Three strictly correlated dipoles in a row of two model atoms

On a continuous line, the density ρ is a sum of normalized peaks, with weights 0.9 for exp(−|x|) and 2.1 for exp(−3|x − 5|). Pairs at distance d repel with w = 1/d³. V is the least mean repulsion of any plan, a joint distribution of the three positions with density ρ.

Bounds on the repulsion are rounded outwards (lower ones down, upper ones up), but the terms of a sum to the nearest. Gaps come from the printed numbers.

Let N(x) be the mean number to the left of x. For falling, convex w, Seidl's plan is optimal (Colombo, De Pascale and Di Marino): draw t uniformly from (0, 1), and put the dipoles where N(x) = t, t + 1 and t + 2. It keeps the count in every interval as steady as whole numbers allow. Here the dipoles' territories meet at x = 4.24 and 5.02.

To bound its energy, cut t into K equal slices. Since w is convex, a pair's mean repulsion in a slice is at least w at its mean distance (Jensen), and at most the chord of w there, drawn across all distances that the positions' ranges allow (w at the least, if they are unbounded). For K = 5, with the chords from unrounded positions:
t | ranges of the positions | mean positions | repulsion ≥ | ≤
0 to 0.2 | −∞ to −0.81, 4.24 to 4.59, 5.02 to 5.09 | −1.81093, 4.44207, 5.05314 | 0.0041 + 0.0031 + 4.3826 ≥ 4.38 | 7.92
0.2 to 0.4 | −0.81 to −0.12, 4.59 to 4.76, 5.09 to 5.19 | −0.4246, 4.6783, 5.1376 | 0.008 + 0.006 + 10.321 ≥ 10.33 | 16.21
0.4 to 0.6 | −0.12 to 0.41, 4.76 to 4.87, 5.19 to 5.32 | 0.1274, 4.8140, 5.2512 | 0.010 + 0.007 + 11.966 ≥ 11.98 | 18.57
0.6 to 0.8 | 0.41 to 1.50, 4.87 to 4.95, 5.32 to 5.56 | 0.85611, 4.90987, 5.42625 | 0.015 + 0.010 + 7.263 ≥ 7.28 | 11.91
0.8 to 1 | 1.50 to 4.24, 4.95 to 5.02, 5.56 to ∞ | 3.161, 4.984, 5.895 | 0.165 + 0.049 + 1.323 ≥ 1.53 | 8.53

Averaging over the slices, with the last upper bound standing for V in gap/V:
K | V ≥ | V ≤ | gap/V | time
1 | 4.96 | no bound | – | 0.01 s
2 | 5.44 | 79.27 | 982% | 0.01 s
5 | 7.100 | 12.628 | 74% | 0.02 s
20 | 7.48 | 7.80 | 4.3% | 0.07 s
100 | 7.5154 | 7.5286 | 0.18% | 0.5 s
500 | 7.51669 | 7.51729 | 0.0080% | 1 s

The dual certificate is the Kantorovich potential u, whose slope at x is the leftward force from the other dipoles when one is at x. With u(−∞) = 0, uncertified and from unrounded positions:
x | ρ | N(x) | the others | u′ | u
−3 | 0.022 | 0.022 | 4.3, 5.0 | 0.002 | 0.005
−2 | 0.061 | 0.061 | 4.4, 5.0 | 0.003 | 0.01
−1 | 0.17 | 0.166 | 4.5, 5.1 | 0.01 | 0.01
0 | 0.45 | 0.450 | 4.8, 5.2 | 0.01 | 0.02
1 | 0.17 | 0.734 | 4.9, 5.5 | 0.02 | 0.03
2 | 0.061 | 0.839 | 5.0, 5.6 | 0.06 | 0.07
3 | 0.030 | 0.880 | 5.0, 5.7 | 0.25 | 0.19
4 | 0.17 | 0.944 | 5.0, 6.0 | 3.20 | 1.21
5 | 3.2 | 1.947 | 4.0, 6.0 | −0.24 | 34.88
6 | 0.16 | 2.947 | 4.0, 5.0 | −3.19 | 1.18

Moving the peaks, with their shapes fixed (K = 200):
centres | V ≥ | V ≤
0, 2.5 | 8.5388 | 8.5423
0, 3.75 | 7.7448 | 7.7483
0, 7.5 | 7.4267 | 7.4303
0, 10 | 7.4172 | 7.4209